A moment hierarchy for spins 1/2 on a fullerene cage of 12 pentagons and 9 hexagons

All 38 sites have spin s = 1/2. H = Σ J Sᵢ·Sⱼ over 57 bonds:
J = 1 on the path 1–2–…–38, 1–5, 1–16, 2–18, 3–20, 4–8, 6–15, 7–12, 9–21, 10–24, 11–26, 13–28, 14–38, 17–38, 19–36, 22–35, 23–33, 25–32, 27–31, 29–37, 30–34
It has 2.7×10¹¹ states and 12 site symmetries. Enclose its ground-state energy E₀.

Bounds are rounded outwards (lower ones down, upper ones up). Gaps and percentages come from the printed bounds.

Luttinger–Tisza. As a matrix, J + diag(μ) ⪰ 0 for μ = 2.34 on {1,3,4,6,15,17,18,23,24,26,27,30,32,34}, 1.95 on {2,5,16,25,31,33}, 2.77 on {7,8,10,11,14,19,20,22,28,29,35,38} and 2.98 on {9,12,13,21,36,37}. Then H + ½Σ μSᵢ² is a sum of squares, and E₀ ≥ −½Σ μ s(s+1) = −½(14×2.34×0.75 + 6×1.95×0.75 + 12×2.77×0.75 + 6×2.98×0.75) ≥ −35.843. With s² instead, unentangled states have ⟨H⟩ ≥ −11.948.

Or split H into solvable pieces and their symmetry images, and add up the minima. S(A) sums the spins on the sites A:
  0.5 S₁·S(2,5,16) ≥ −0.5×(1/2)×(3/2 + 1) = −0.625; likewise S₃₂·S(25,31,33)
  0.5 S₂·S(1,3,18) ≥ −0.5×(1/2)×(3/2 + 1) = −0.625 [6 images]
  0.5 S₃·S(2,4,20) ≥ −0.5×(1/2)×(3/2 + 1) = −0.625 [12 images]
  0.5 S₇·S(6,8,12) ≥ −0.5×(1/2)×(3/2 + 1) = −0.625 [12 images]
  0.5 S₉·S(8,10,21) ≥ −0.5×(1/2)×(3/2 + 1) = −0.625 [6 images]
Pairs in several pieces get their full J: 2×0.5 = 1 on 1–2, 2–3, 3–4, 3–20, 7–8, 7–12, 9–21 (and pairs equivalent by symmetry). So E₀ ≥ −2×0.625 − 6×0.625 − 12×0.625 − 12×0.625 − 6×0.625 = −23.75. Luttinger–Tisza's optimum would make 0.5 S₉·S(8,10,21) ≈ −1.12, below its minimum.

Singlets on 1–5, 2–18, 3–20, 4–8, 6–15, 7–12, 9–21, 10–24, 11–26, 13–28, 14–38, 16–17, 19–36, 22–35, 23–33, 25–32, 27–31, 29–37, 30–34 give E₀ ≤ −19×0.75 = −14.25.

Matrix-product states of spin 0 keeping 10, 30, 100 and 300 multiplets (69 s) certify E₀ ≤ −18.412, −18.877, −18.986 and −19.001. From below, minimize ⟨H⟩ over moments that obey ⟨O†O⟩ ≥ 0 for O in a growing span of operators, and two commutator conditions that any ground state meets. Quadratics are Sᵢ·Sⱼ, Sᵢ×Sⱼ and the symmetric traceless tensors SᵢᵃSⱼᵇ. Gaps are relative to the best trial energy, −19.001:
  the identity and the 38 spins, which is Luttinger–Tisza with the best μ (72 moments, <0.1 s): E₀ ≥ −35.753, gap 88%
  + quadratics on the 57 bonds (496 moments, 0.4 s): E₀ ≥ −21.554, gap 13%
  + ⟨[H, Sᵢ·Sⱼ×Sₖ]⟩ = 0 on connected sites, where it needs no new moments (496 moments, 0.3 s): no equation qualifies yet, so no gain
  + ⟨[O†, [H, O]]⟩ ≥ 0 on bonds (507 moments, 0.6 s): E₀ ≥ −20.927, gap 10%
So −0.5508 ≤ E₀/38 ≤ −0.5000. Entanglement gains at least −11.948 + 19.001 = 7.053, and the enclosure's width, 1.926, is 27% of that.

The quadratics gain 14.199 in reaching −21.554. That bound barely changes without Sᵢ·Sⱼ, falls to −24.551 (21% of the gain lost) without Sᵢ×Sⱼ and barely changes without the tensors.

Uncertified mean ⟨Sᵢ·Sⱼ⟩ in the last relaxation (trial state in brackets), for 93 of the 703 pairs:
  distance 1: −0.356 (−0.302) on 6 pairs like 1–2, −0.348 (−0.304) on 12 pairs like 2–3, −0.376 (−0.406) on 6 pairs like 3–4, −0.362 (−0.278) on 12 pairs like 3–20, −0.375 (−0.363) on 6 pairs like 7–8, −0.385 (−0.389) on 12 pairs like 7–12, −0.381 (−0.309) on 3 pairs like 9–21
  distance 2: 0.072 (0.040) on 12 pairs like 1–3
  distance 3: −0.022 (−0.016) on 12 pairs like 1–7
  distance 4: 0.008 (0.001) on 12 pairs like 1–9
The pieces' gap of 25% arises as the trial state's unrounded correlations give 0.5 S₁·S(2,5,16) ≈ −0.45 against −0.625, 0.5 S₂·S(1,3,18) ≈ −0.46 against −0.625, 0.5 S₃·S(2,4,20) ≈ −0.49 against −0.625, 0.5 S₇·S(6,8,12) ≈ −0.51 against −0.625 and 0.5 S₉·S(8,10,21) ≈ −0.54 against −0.625.

With ⟨H⟩ at most the trial energy, quadratics and commutators certify that in any ground state ⟨Sᵢ·Sⱼ⟩, averaged over the 12 pairs like 3–20, is in [−0.618, −0.008], out of [−0.75, 0.25]. Likewise S(S+1) ≤ 62.1, so the total spin is at most 7.